Certifying the spin gap of a C₂₄H₁₈ hydrocarbon with four hexagons in the Hubbard model

The molecule is C₂₄H₁₈, with the SMILES C(C1=CC=CC=C1)=C1C=CC=C2C(=CC3=CC=CC=C3)C=CC=C12. Its 24 carbons, numbered in that order, have one π orbital each, and the 27 bonds are 1–2–…–7, 8–9–…–20, 21–22–23–24, 1–8, 2–7, 8–24, 12–24, 13–21 and 15–20. The Hamiltonian is H = −t Σ hᵢⱼ + U Σ nᵢ↑nᵢ↓, where hᵢⱼ = Σσ (c†ᵢσ cⱼσ + h.c.) hops along a bond. Here t = 1 and U = 2, so energies are in units of t.

For 24 π electrons in this finite lattice model, E(M) is the lowest energy with Sᶻ = M, that is, with total spin at least M. Is the ground state a singlet, and by what margin?

Bounds are rounded outwards (lower ones down, upper ones up). Gaps and ratios come from the rounded numbers.

The Hückel levels are ±2.4350, ±2.1737, ±2.0809, ±1.7614, ±1.4847, ±1.3518, ±1.1176, ±1 (three times), ±0.7865 and ±0.1169, so 24 free electrons close a shell below a gap of 0.2338. Atoms 1, 3, 5, 7, 9, 11, 13, 15, 17, 19, 22 and 24 form one sublattice, against 12 in the other, so Lieb's theorem gives S = 0, but not the size of the gap.

Free electrons have −32.62 at M = 0 and −32.38 at M = 1. With the interaction, matrix-product states of bond dimension 200 give E(0) ≤ −22.249 and E(1) ≤ −22.132.

The trial states suggest Δ = E(1) − E(0) ≈ 0.117, but a positive lower bound on Δ needs a lower bound on E(1) above −22.249. We minimize ⟨H⟩ over moments for which ⟨A†B⟩ is a positive semidefinite matrix, and verify the dual solution in interval arithmetic. The sector enters as ⟨A†Z⟩ = 0 for Z = Σnᵢ − 24 and, for M = 1, the total Sᶻ − 1. Moments are averaged over particle–hole conjugation and the eight permutations of the atoms that preserve H. Rung 0 draws A and B from 1, cᵢσ, nᵢ, nᵢ↑nᵢ↓, cᵢ↑cᵢ↓ and the spins Sᵢ, and each later rung adds a family, all together with adjoints, spin-rotated images and i ↔ j.

rung | added | moments | seconds | E(0) ≥ | E(1) ≥ | Δ ≥ | Δ ≤
0 | – | 478 and 832 | 0.7 | −32.618 | −32.384 | −10.135 | 10.486
1 | nᵢ↓cᵢ↑ on the 24 atoms | 626 and 1129 | 1.7 | −23.439 | −23.148 | −0.899 | 1.307
2 | Sᶻᵢcⱼ↑ + S⁻ᵢcⱼ↓ on the 27 bonds | 1232 and 2375 | 9.5 | −22.825 | −22.625 | −0.376 | 0.693
3 | nᵢcⱼ↑ on the 27 bonds | 2220 and 4370 | 70 | −22.812 | −22.590 | −0.341 | 0.680

No rung proves Δ > 0: the last leaves 0.458 between the bounds on E(1), which is 3.9 times the expected gap. The differences of each rung's two lower bounds, 0.291, 0.200 and 0.222 from rung 1 on, are only estimates. At rung 1, a rotation-invariant mixture with only ⟨S²⟩ ≥ 2 has 626 moments and gives E(1) ≥ −23.439, a loss of 0.291.

Some uncertified moments at rung 3, beside the symmetry-averaged trial states', are:

moment | M = 0, optimum | M = 0, trial | M = 1, optimum | M = 1, trial
⟨Sᶻ₁⟩ | 0.000 | 0.000 | 0.190 | 0.241
⟨Sᶻ₂⟩ | 0.000 | 0.000 | −0.013 | −0.033
⟨Sᶻ₃⟩ | 0.000 | 0.000 | 0.058 | 0.068
⟨Sᶻ₄⟩ | 0.000 | 0.000 | −0.009 | −0.026
⟨Sᶻ₅⟩ | 0.000 | 0.000 | 0.057 | 0.063
⟨Sᶻ₈⟩ | 0.000 | 0.000 | −0.004 | −0.027
⟨Sᶻ₉⟩ | 0.000 | 0.000 | 0.078 | 0.091
⟨Sᶻ₁₀⟩ | 0.000 | 0.000 | 0.004 | −0.010
⟨h₁₂⟩ | 0.974 | 0.910 | 0.996 | 0.955
⟨h₁₈⟩ | 1.129 | 1.165 | 1.036 | 1.005
⟨h₂₃⟩ | 1.085 | 1.117 | 1.068 | 1.095
⟨h₃₄⟩ | 1.292 | 1.296 | 1.291 | 1.302
⟨h₄₅⟩ | 1.222 | 1.235 | 1.212 | 1.228
⟨h₈₉⟩ | 1.061 | 1.040 | 1.103 | 1.152
⟨h₈,₂₄⟩ | 0.890 | 0.875 | 0.919 | 0.923
⟨h₉,₁₀⟩ | 1.283 | 1.322 | 1.222 | 1.202

For other values of U the first rungs give these lower bounds on Δ.

U | E(0) ≤ | E(1) ≤ | difference | rung 1 | rung 2
1 | −27.007 | −26.862 | 0.145 | −0.178 | −0.025
4 | −15.236 | −15.138 | 0.098 | −2.175 | −1.074
8 | −8.594 | −8.521 | 0.073 | −2.513 | −1.270
16 | −4.461 | −4.421 | 0.040 | −1.668 | −0.812